Consistent marginals for the spin-½ Heisenberg double comb

Each cell n ∈ ℤ has spins aₙ, bₙ and cₙ of length ½ (ħ = 1), and

H = Σₙ [bₙ·bₙ₊₁ + aₙ·bₙ + bₙ·cₙ].

Bound the ground-state energy per cell, e, by requiring a cluster's density matrix to look translation invariant.

Gaps and percentages come from the printed, rounded numbers, unless stated otherwise.

On the consecutive sites a₁, b₁, c₁, a₂, b₂, c₂, a₃, b₃ (written a₁…b₃), sharing each term equally among its copies gives

K = (1/2) (b₁·b₂ + b₂·b₃ + b₁·c₁ + b₂·c₂) + (1/3) (a₁·b₁ + a₂·b₂ + a₃·b₃),

whose translates add up to H. The lowest sectors of K begin at −1.25581 for total spin 0 (14 multiplets), −1.218 for 1 (28) and −0.981 for 2 (20). So e ≥ −1.2559 (bounds are verified and rounded outwards). Averaged over translations, the true state has the same reduced density matrix (marginal) on a₁…b₂ and a₂…b₃, and minimizing ⟨K⟩ under that condition raises the bound to −1.1655. To see what matters, each row below requires one more operator to have the same mean on all its copies in the cluster. Each was picked for its gain and simplicity, from up to 13 tried at that step.

operator | copies' means in the previous optimal density matrix | e ≥ | part of the full gain so far | lost if only this row is dropped (from unrounded values)
aₙ·bₙ | −0.37, −0.35, −0.65 | −1.2008 | 61% | 66%
bₙ·cₙ | −0.52, −0.39 | −1.1717 | 93% | 25%
cₙ·bₙ₊₁ | 0.226, 0.237 | −1.1708 | 94% | 0.4%
bₙ·aₙ₊₁ | 0.230, 0.204 | −1.1702 | 95% | 3%
aₙ·bₙ₊₁ | 0.223, 0.234 | −1.1692 | 96% | 0.9%
(aₙ·aₙ₊₁)(bₙ·cₙ) | 0.194, 0.215 | −1.1686 | 97% | 2%
(bₙ·bₙ₊₁)(cₙ·aₙ₊₁) | 0.135, 0.157 | −1.1669 | 98% | 2%

The multipliers of these conditions add terms that cancel between translates. Rounded, they give the certificate

K′ = 0.5 b₁·b₂ + 0.5 b₂·b₃ + 0.08 a₁·b₁ + 0.96 a₂·b₂ − 0.04 a₃·b₃ + 0.04 b₁·c₁ + 0.96 b₂·c₂ − 0.1 c₁·b₂ + 0.1 c₂·b₃ + 0.4 b₁·a₂ − 0.4 b₂·a₃ − 0.14 a₁·b₂ + 0.14 a₂·b₃ − 0.12 (a₁·a₂)(b₁·c₁) + 0.12 (a₂·a₃)(b₂·c₂) − 0.12 (b₁·b₂)(c₁·a₂) + 0.12 (b₂·b₃)(c₂·a₃).

The lowest sectors of K′ begin at −1.170 for total spin 0, −1.17095 for 1 and −1.142 for 2. So e ≥ −1.1710. The last row's −1.1669 uses the multipliers before rounding, and the full −1.1655 uses all the conditions, in separate certificates.

Matrix-product states of bond dimension χ give e ≤ −1.105 (χ = 2), −1.123 (χ = 4), −1.132 (χ = 8) and −1.134 (χ = 16 to 32). The best product state found has −0.750, so the correlation energy is about 0.384. The table's three lower bounds impose no condition, equal means for the terms of H, and equal marginals. The gap from the third to −1.134 is given relative to the correlation energy.

best cluster tried of each length | states | no condition | terms of H | marginals | gap | time
b₁…b₂ | 16 | −1.617 | −1.617 | −1.617 | 126% | 0.03 s
a₁…b₂ | 32 | −1.346 | −1.25 | −1.25 | 30% | 0.06 s
a₁…c₂ | 64 | −1.25 | −1.25 | −1.25 | 30% | 0.06 s
b₁…b₃ | 128 | −1.353 | −1.175 | −1.173 | 10% | 0.05 s
a₁…b₃ | 256 | −1.2559 | −1.1713 | −1.1655 | 8.2% | 0.1 s
a₁…c₃ | 512 | −1.182 | −1.162 | −1.152 | 4.7% | 0.2 s
a₁…a₄ | 1024 | −1.182 | −1.162 | −1.148 | 3.6% | 0.4 s
a₁…b₄ | 2048 | −1.214 | −1.154 | −1.146 | 3.1% | 1 s
a₁…c₄ | 4096 | −1.1705 | −1.153 | −1.146 | 3.1% | 8 s

Hence −1.146 ≤ e ≤ −1.134. The lower bound comes from the marginals on a₁…b₄, by a separate certificate that is not printed. On a₁…c₄, operators outside H close 37% of the gap left at −1.153.

uncertified mean | optimum on 8 spins | on 12 | trial state
bₙ·bₙ₊₁ | −0.269 | −0.235 | −0.218
aₙ·bₙ | −0.459 | −0.455 | −0.458
bₙ·cₙ | −0.437 | −0.455 | −0.458
cₙ·bₙ₊₁ | 0.233 | 0.203 | 0.186
bₙ·aₙ₊₁ | 0.224 | 0.203 | 0.186
aₙ·bₙ₊₁ | 0.227 | 0.203 | 0.186
(aₙ·aₙ₊₁)(bₙ·cₙ) | 0.193 | 0.178 | 0.158
(bₙ·bₙ₊₁)(cₙ·aₙ₊₁) | 0.150 | 0.131 | 0.126

The optimum has entropy 0.43 bits on a₁…b₃ but 1.66 on a₁…b₂, a drop that no translation-invariant state can have. On a₁…c₄ the drop is 1.4 bits.